Is there a gap in a qutrit chain with the moves 01 ↔ 02, 10 ↔ 20 and 12 ↔ 22?

Each site of an infinite chain has the states |0⟩, |1⟩, |2⟩, and H = Σhᵢ, where hᵢ acts on 2 consecutive sites as P₁ + P₂ + P₃ + (1/2)P₄, with orthogonal projectors on
P₁: 2|01⟩ − |02⟩
P₂: |10⟩ − |20⟩
P₃: |12⟩ − |22⟩
P₄: the span of |11⟩, |21⟩
Bound Δ, the infimum of the positive spectrum over all finite defects and domain walls between zero-energy states.

All bounds are rounded outwards (lower ones down, upper ones up). The percentage width comes from the printed bounds.

The moves conserve the count N(1) + N(2). Up to period 3, the repeating pattern on which no term acts is 0.

Upper bounds. H maps a finite defect in such patterns only to other shapes and positions of it, and any positive level among these is at least Δ. A search of hundreds of defects for low levels gave these examples:
- …000 11 000…, …000 21 000…, …000 12 000… and …000 22 000… form a closed class, which stays in place. On it 10H = [[18,−4,−5,0], [−4,12,0,−5], [−5,0,18,−9], [0,−5,−9,12]]. Here the lowest level is at most 0.2307, a root of 80x⁴ − 480x³ + 948x² − 684x + 113.
- …000 101 000…, …000 201 000…, …000 102 000… and …000 202 000… form a closed class, which stays in place. On it 10H = [[26,−9,−9,0], [−9,20,0,−9], [−9,0,20,−9], [0,−9,−9,14]]. Here the lowest level is (10 − 3√10)/5 ≤ 0.1027.
- …000 1 000… and …000 2 000… form a closed class, which stays in place. On it 10H = [[13,−9], [−9,7]]. Here the lowest level is (10 − 3√10)/10 ≤ 0.0513168.

On 3 sites, h₁+h₂ splits the strings on which it acts into connected classes:
001 002 (and 1 more with this spectrum): [[4,−2], [−2,1]]/5, eigenvalues 0, 1
010 020 (and 1 more with this spectrum): [[13,−9], [−9,7]]/10, characteristic polynomial 10x² − 20x + 1, eigenvalues (10 − 3√10)/10, (10 + 3√10)/10
011 021 (and 1 more with this spectrum): [[13,−4], [−4,7]]/10, eigenvalues 1/2, 3/2
101 102 201 202: [[13,−4,−5,0], [−4,7,0,−5], [−5,0,13,−4], [0,−5,−4,7]]/10, eigenvalues 0, 1 (×2), 2
110 120 210 220 (and 1 more with this spectrum): [[2,−1,0,0], [−1,2,0,−1], [0,0,2,−1], [0,−1,−1,2]]/2, characteristic polynomial (4x² − 6x + 1)(4x² − 10x + 5), eigenvalues (3 − √5)/4, (5 − √5)/4, (3 + √5)/4, (5 + √5)/4
111 (and 1 more with this spectrum): 1

A short certificate, checked exactly, is M = {h₁,h₂} + ΣᵢΣ_P aᵢ(P) g(P) Pᵢ ≥ 0, where h = Σg(P) P:
projector | g | a₁, a₂ | g − Σa
P₁ | 1 | 0.95, 0.01 | 0.04
P₂ | 1 | 0.01, 0.95 | 0.04
P₃ | 1 | −0.1, 1.06 | 0.04
P₄ | 1/2 | 0.4, 0.06 | 0.04
The anticommutators have total weight 1 at distance 1, as in H², and farther terms commute and have products ≥ 0. So the translates of M add up to at most H² − 0.04H, and Δ ≥ 0.04. On each class of connected states on which a term acts, M is
001 002 (and 1 more with this spectrum): [[4,−2], [−2,1]]/500, eigenvalues 0, 1/100
010 020: [[487,−351], [−351,253]]/200, characteristic polynomial 4000x² − 14800x + 1, eigenvalues 0.0000676, 3.70
011 021: [[159,−78], [−78,42]]/100, eigenvalues 3/100, 99/50
012 022: [[249,−181], [−181,132]]/100, characteristic polynomial 10000x² − 38100x + 107, eigenvalues 0.00281, 3.81
101 102 201 202: [[813,−404,−805,400], [−404,207,400,−205], [−805,400,813,−404], [400,−205,−404,207]]/1000, eigenvalues 0, 1/100 (×2), 101/50
110 120 210 220: [[47,−39,0,10], [−39,37,10,−18], [0,10,47,−39], [10,−18,−39,37]]/40, characteristic polynomial (400x² − 660x + 13)(200x² − 510x + 23), eigenvalues (33 − √1037)/40, (51 − √2417)/40, (33 + √1037)/40, (51 + √2417)/40
111 (and 1 more with this spectrum): 73/100
112 122 212 222: [[123,−103,0,25], [−103,98,25,−45], [0,25,123,−103], [25,−45,−103,98]]/100, characteristic polynomial (2000x² − 3520x + 87)(2000x² − 5320x + 241), eigenvalues 0.0251, 0.0461, 1.73, 2.61
121 221: [[48,−45], [−45,48]]/100, eigenvalues 3/100, 93/100

Lower bounds. Let εₘ be the least nonzero level of m consecutive terms with open ends. Terms more than 1 apart commute, so their products are ≥ 0, and ‖h‖ ≤ 1. Squaring the block and adding its translates, as Knabe did, then gives Δ ≥ (mεₘ − 1)/(m − 1), which no length below makes positive. More flexibly, a semidefinite program makes Σᵢⱼhᵢhⱼ/(m − |i − j|) − γΣhᵢ/m + Y⊗1 − 1⊗Y ≥ 0 on the block, where Y acts on the excited states of m − 1 terms, within each class of strings that they connect. Over all translates Y cancels and only distant products are missing, so H² ≥ γH and Δ ≥ γ.
m | largest matrix | εₘ ≥ | in the class of | unknowns in Y | γ | seconds
2 | 4 | 0.0513 | 010 | 5 | 0.0513166 | 0.03
3 | 8 | 0.0513 | 0010 | – | not run | 0.01
4 | 16 | 0.0513 | 00010 | – | not run | 0.02
5 | 32 | 0.0513 | 000010 | – | not run | 0.06
6 | 64 | 0.0513 | 0000010 | – | not run | 0.1
7 | 128 | 0.0513 | 00000010 | – | not run | 0.4

What mattered at m = 2. Each version of that inequality is limited by a worst block state (uncertified), whose products at distance 0, 1, … add up to about the best γ, in units of its energy.
version | % of its energy in the leading parts of h | products by distance | γ
Y = 0 | P₁: 50, P₂: 25, P₃: 25 | 1.000, −1.897 | none
full | P₁: 50, P₂: 50 | 1.0000, −0.9487 | 0.0513166

So 0.0513166 ≤ Δ ≤ 0.0513168, a width of under 0.001% of the upper bound.